Is there a complete gap above band 2 of a body-centred tetragonal lattice with space group I4₁md?

An atom in the infinite continuum has H = −∇² + V with

V = 1.5 (cos x cos z − cos y sin z) − 1.5 cos x cos y cos 2z.

The coordinates are the phases bᵢ·r of the conventional cell's reciprocal basis, so ∇² = ∂x² + ∂y² + 0.75∂z², with energies in units of ħ²b₁²/2m. Reciprocal vectors G = (h, j, l) have integer entries with h + j + l even, and |G|² = h² + j² + 0.75l². Bound Δ = min E₃(k) − max E₂(k), over the whole Brillouin zone of the primitive cell.

Bounds are rounded outwards (lower ones down, upper ones up), and squared distances are rounded up. Percentages and bounds on Δ come from the printed numbers, unless marked “before rounding” or “by slope”.

Term by term V ≥ −(1.5×2 + 1.5×1) = −4.5, and subdividing the cell proves V ≥ v = −3.15. Treated as separate oscillators (uncertified), the wells give Δ ≈ 1.8.

well at (in units of π) | per primitive cell | V | curvatures κ | quanta √(2κ) | lowest level
(0, 0, 0.94) | 2 | −3.15 | 1.68, 2.85, 5.47 | 1.83, 2.39, 3.31 | 0.62

Symmetry and time reversal leave 1/16 of the zone, a polyhedron with corners Γ = (0, 0, 0), (1/2, 1/2, 0), (1/2, 1/2, 1/2), (0, 0, 1), (7/8, 0, 0), (1/8, 0, 1), (7/8, 1/8, 0) and (1/8, 1/8, 1), where |k|² ≤ 25/32. Plane waves up to a cutoff give upper bounds. On the rest H(k) ≥ d(G) = (|G| − |k|max)² − 3.15. If every d exceeds 1.1, subtracting Σ V|G⟩⟨G|V/(d − 1.1) over them (Schur) gives a lower matrix, whose levels below 1.1 are lower bounds at every k. Where a coarse search puts the edges, the two matrices give:

G² up to | waves | least d | E₂ at Γ | E₃ at (1/16, 0, 1)
5 | 27 | (√5.75 − 0.884)² − 3.15 ≈ −0.9 | ≤ 0.476, no lower bound | ≤ 0.689, no lower bound
8 | 63 | (√9.75 − 0.884)² − 3.15 ≈ 1.9 | [0.263, 0.346] | [0.563, 0.631]
14 | 145 | (√15.75 − 0.884)² − 3.15 ≈ 6.4 | [0.3306, 0.3319] | [0.6115, 0.6140]
23.75 | 305 | (√25.75 − 0.884)² − 3.15 ≈ 14.4 | [0.331398, 0.331411] | [0.612634, 0.612658]

With 305 waves, the symmetry points and corners show that Δ ≤ 0.613 − 0.331 = 0.282:

k | levels for V = 0 | lower bands, roughly | E₂ | E₃
Γ | 0, 7/4 (×8) | −0.62 | [0.331, 0.332] | [0.969, 0.970]
(1/2, 0, 1/2) | 7/16 (×2), 23/16 (×4) | −0.44 | [−0.061, −0.060] | [0.792, 0.793]
(1/2, 1/2, 0) | 1/2 (×2), 5/4 (×4) | −0.27 | [−0.275, −0.274] | [0.820, 0.821]
(1/2, 1/2, 1/2) | 11/16 (×4) | −0.27 | [−0.268, −0.267] | [0.701, 0.702]
(0, 0, 1) | 3/4 (×2), 1 (×4) | −0.22 | [−0.217, −0.216] | [0.612, 0.613]
(7/8, 0, 0) | 0.77 (×3) | −0.24 | [−0.204, −0.203] | [0.612, 0.614]
(7/8, 1/8, 0) | 25/32 (×4) | −0.23 | [−0.226, −0.225] | [0.624, 0.625]

In between, use that H(k) − |k|² is affine in k. Cut the domain into five cells and freeze the two lowest states of each centre. Their top Ritz value is at least E₂ and convex in k, so the corners prove E₂ ≤ 0.902:

corners | top Ritz value there
Γ, (0, 0, 1), (1/8, 0, 1), (1/8, 1/8, 1) | 0.902, −0.156, −0.160, −0.162
Γ, (1/2, 1/2, 0), (1/2, 1/2, 1/2), (7/8, 1/8, 0) | 0.725, −0.195, −0.070, 0.003
Γ, (1/2, 1/2, 1/2), (1/8, 0, 1), (1/8, 1/8, 1) | 0.781, 0.032, −0.011, −0.085
Γ, (1/2, 1/2, 1/2), (7/8, 0, 0), (1/8, 0, 1) | 0.692, −0.033, 0.285, 0.365
Γ, (1/2, 1/2, 1/2), (7/8, 0, 0), (7/8, 1/8, 0) | 0.697, 0.079, −0.047, −0.075

For E₃, cut the domain afresh, and in each cell add to the lower matrix a large multiple of the projector on the centre's two lowest states. That has rank two, so the least eigenvalue μ is still at most E₃. For any point c, μ − |k − c|² is concave in k, so its least value at the corners bounds the whole cell. With rounded entries this gives E₃ ≥ 0.026:

corners | μ there | c | squared distance to c | least difference
Γ, (0, 0, 1), (1/8, 0, 1), (1/8, 1/8, 1) | 0.945, 0.600, 0.599, 0.590 | (0.08, 0.08, 0.73) | 0.413, 0.068, 0.064, 0.059 | 0.531
Γ, (1/2, 1/2, 0), (1/2, 1/2, 1/2), (7/8, 1/8, 0) | 0.702, 0.769, 0.559, 0.450 | (0.56, 0.18, 0.12) | 0.357, 0.117, 0.215, 0.114 | 0.336
Γ, (1/2, 1/2, 1/2), (1/8, 0, 1), (1/8, 1/8, 1) | 0.835, 0.540, 0.519, 0.569 | (0.27, 0.21, 0.68) | 0.464, 0.162, 0.142, 0.106 | 0.371
Γ, (1/2, 1/2, 1/2), (7/8, 0, 0), (1/8, 0, 1) | 0.750, 0.531, 0.340, 0.376 | (0.51, 0, 0.49) | 0.441, 0.251, 0.314, 0.344 | 0.026
Γ, (1/2, 1/2, 1/2), (7/8, 0, 0), (7/8, 1/8, 0) | 0.699, 0.489, 0.479, 0.497 | (0.56, 0.19, 0.19) | 0.377, 0.172, 0.163, 0.131 | 0.316

Conversely, E₂ ≥ 0.331398 at Γ and E₃ ≤ 0.606676 at about (0.250, 0.250, 0.715), found by the bisection below, so Δ ≤ 0.275278. The slack is the distance to that, as a share of its size. Now bisect the worst cell repeatedly, each half keeping its parent's bound if that is better. Here the corner values and distances aren't rounded. For comparison, the last column uses only that √(E + 3.15) has slope at most 1 in k, with at least as many cells.

cells | max E₂ ≤ | min E₃ ≥ | Δ ≥ | slack | time | Δ ≥, by slope
5 + 5 | 0.902 | 0.029 | −0.873 | 417% | 0.9 s | −4.154
8 + 8 | 0.725 | 0.318 | −0.407 | 248% | 1.7 s | −3.613
40 + 40 | 0.416 | 0.528 | 0.112 | 59% | 11 s | −1.860
200 + 200 | 0.3315 | 0.5971 | 0.2656 | 3.5% | 63 s | −0.779
200 + 800 | 0.331413 | 0.606650 | 0.275237 | 0.015% | 230 s | −0.252

So 0.275237 ≤ Δ ≤ 0.275278, and the gap is complete. Before rounding, the cutoff's uncertainty in the two levels behind the upper bound makes up 80% of this interval. Discarding the cells whose bounds rule them out puts the maximum within 0.024 of Γ, up to symmetry. The symmetry points and corners alone overestimate Δ by at least 0.612 − 0.332 − 0.2753 = 0.0047. The oscillator estimate is about 6.5 times the gap.

The same proof at other depths gives:

V scaled by | max E₂ | min E₃ | Δ
0.25 | [1.512, 1.513] | [0.701, 0.712] | [−0.812, −0.800]
0.5 | [1.156, 1.157] | [0.734, 0.744] | [−0.423, −0.412]
0.75 | [0.757, 0.758] | [0.701, 0.709] | [−0.057, −0.048]
1 | [0.331398, 0.331413] | [0.606650, 0.606676] | [0.275237, 0.275278]

The gap opens between 0.75 and 1 times this depth.